An exciton screened by a two-dimensional electron gas in a magnetic field

Static Thomas–Fermi screening with length r₀ = 1 gives v = 1/r − ∫₀^∞ e^(−t) dt/√(r² + t²). In excitonic units the relative motion in the continuum plane has H = −½∇² + V, with V = −v + 0.005r² for equal masses and zero pseudomomentum in a field B = 0.2. Enclose E, the lowest level with angular momentum m = 1.

Bounds are rounded outwards (lower ones down, upper ones up), and coefficients so as to raise the parabola. Gaps and percentages come from the printed numbers.

On radial functions, with measure r dr, H = −½(d²/dr² + (1/r)d/dr) + 0.5/r² + V. Near 0, v ≈ 1/r − ln(1.123/r), and far out v ≈ 1/r³ − 9/r⁵. Since V ≥ −1/r, the Coulomb level with no nodes, n = 3/2, gives E ≥ −1²/(2·1.5²) = −2/9. V is concave in r², so it lies below the parabola −0.0215 + 0.005658r² that touches at r = 4.3. Its frequency is ω = √0.011316, so E ≤ −0.0215 + 2ω ≤ 0.1913.

The positive function ψ = r (r + 0.024)^(−0.01608) exp(−0.43r) has
  Hψ/ψ = V − 0.09245 + 1.65/r − 1.0119144/(r + 0.024) − 0.0081692832/(r + 0.024)².
Interval arithmetic shows that this exceeds 0.135 everywhere, so by Barta's theorem E does too.
Some values, each from the unrounded v:
r | r·v | V | parabola | Hψ/ψ
0.1 | 0.749 | −7.49 | −0.0214 | 0.226
0.4 | 0.462 | −1.15 | −0.0206 | 0.446
1 | 0.245 | −0.240 | −0.0158 | 0.321
2 | 0.119 | −0.0394 | 0.00113 | 0.191
3 | 0.0695 | 0.0218 | 0.0294 | 0.144
4 | 0.0452 | 0.0687 | 0.0690 | 0.137
6 | 0.0232 | 0.176 | 0.182 | 0.190
10 | 0.00926 | 0.499 | 0.544 | 0.471
20 | 0.00245 | 2.00 | 2.24 | 1.94

Temple's E ≥ ⟨H⟩ − variance/(ρ − ⟨H⟩) needs a floor ρ under all but one level of m = 1. Counting nodes in a staircase below V gives ρ = 0.369. The trial φ = r (1 − (1/150)r)exp(−0.66r) has Hφ = r (−833/3750 + 0.001452r)exp(−0.66r) + (V + 1/r)φ, so ⟨H⟩ ≈ 0.22231 − 0.06533 + 0.05622 = 0.21320, the first term being kinetic, with variance 0.0247. Subtracting 0.0247/0.156 gives E ≥ 0.05.

Lehmann's and Ritz's bounds from r (1 + (α − 2/3)r)exp(−αr), with a geometric sequence of α chosen afresh in each row. The moments (uncertified) are Ritz's, and the variance is that of the mixture with the highest Temple bound. Gaps are relative to the last ⟨v⟩.
functions | first α | ratio | ⟨r⟩ | ⟨v⟩ | variance | lower | upper | gap/⟨v⟩ | seconds, given the α
1 | 0.66 | – | 3.00 | 0.0653 | 0.025 | 0.05 | 0.22 | 5.9 | 0.007
2 | 0.75 | 1.5 | 3.85 | 0.0293 | 8.4e-4 | 0.1731 | 0.1772 | 0.14 | 0.01
3 | 0.39 | 1.5 | 3.90 | 0.0287 | 2.3e-4 | 0.1747 | 0.1759 | 0.042 | 0.01
5 | 0.7 | 1.2 | 3.88 | 0.0288 | 1.9e-4 | 0.17547 | 0.17572 | 0.0087 | 0.02
8 | 0.7 | 1.2 | 3.87 | 0.0287 | 1.5e-5 | 0.175621 | 0.175649 | 9.8e-4 | 0.02
12 | 0.7 | 1.2 | 3.87 | 0.0287 | 2.6e-7 | 0.1756437 | 0.1756449 | 4.2e-5 | 0.03
17 | 0.4 | 1.2 | 3.87 | 0.0287 | 1.8e-8 | 0.175644635 | 0.175644722 | 3.0e-6 | 0.04

So 0.175644635 ≤ E ≤ 0.175644722. Half of the variance comes from r < 0.90 with one function, and from r < 5.0 with 17. Relative to ⟨v⟩, the earlier lower bounds fall short of the best upper one by 1390% (Coulomb) and 142% (Barta).

Varying r₀:
r₀ | parabola | lower | upper
0.35 | 0.1988 | 0.195260 | 0.195263
0.7 | 0.1954 | 0.185522 | 0.185524
1 | 0.1913 | 0.175644 | 0.175645
1.4 | 0.1851 | 0.161837 | 0.161839
2.8 | 0.1617 | 0.117064 | 0.117080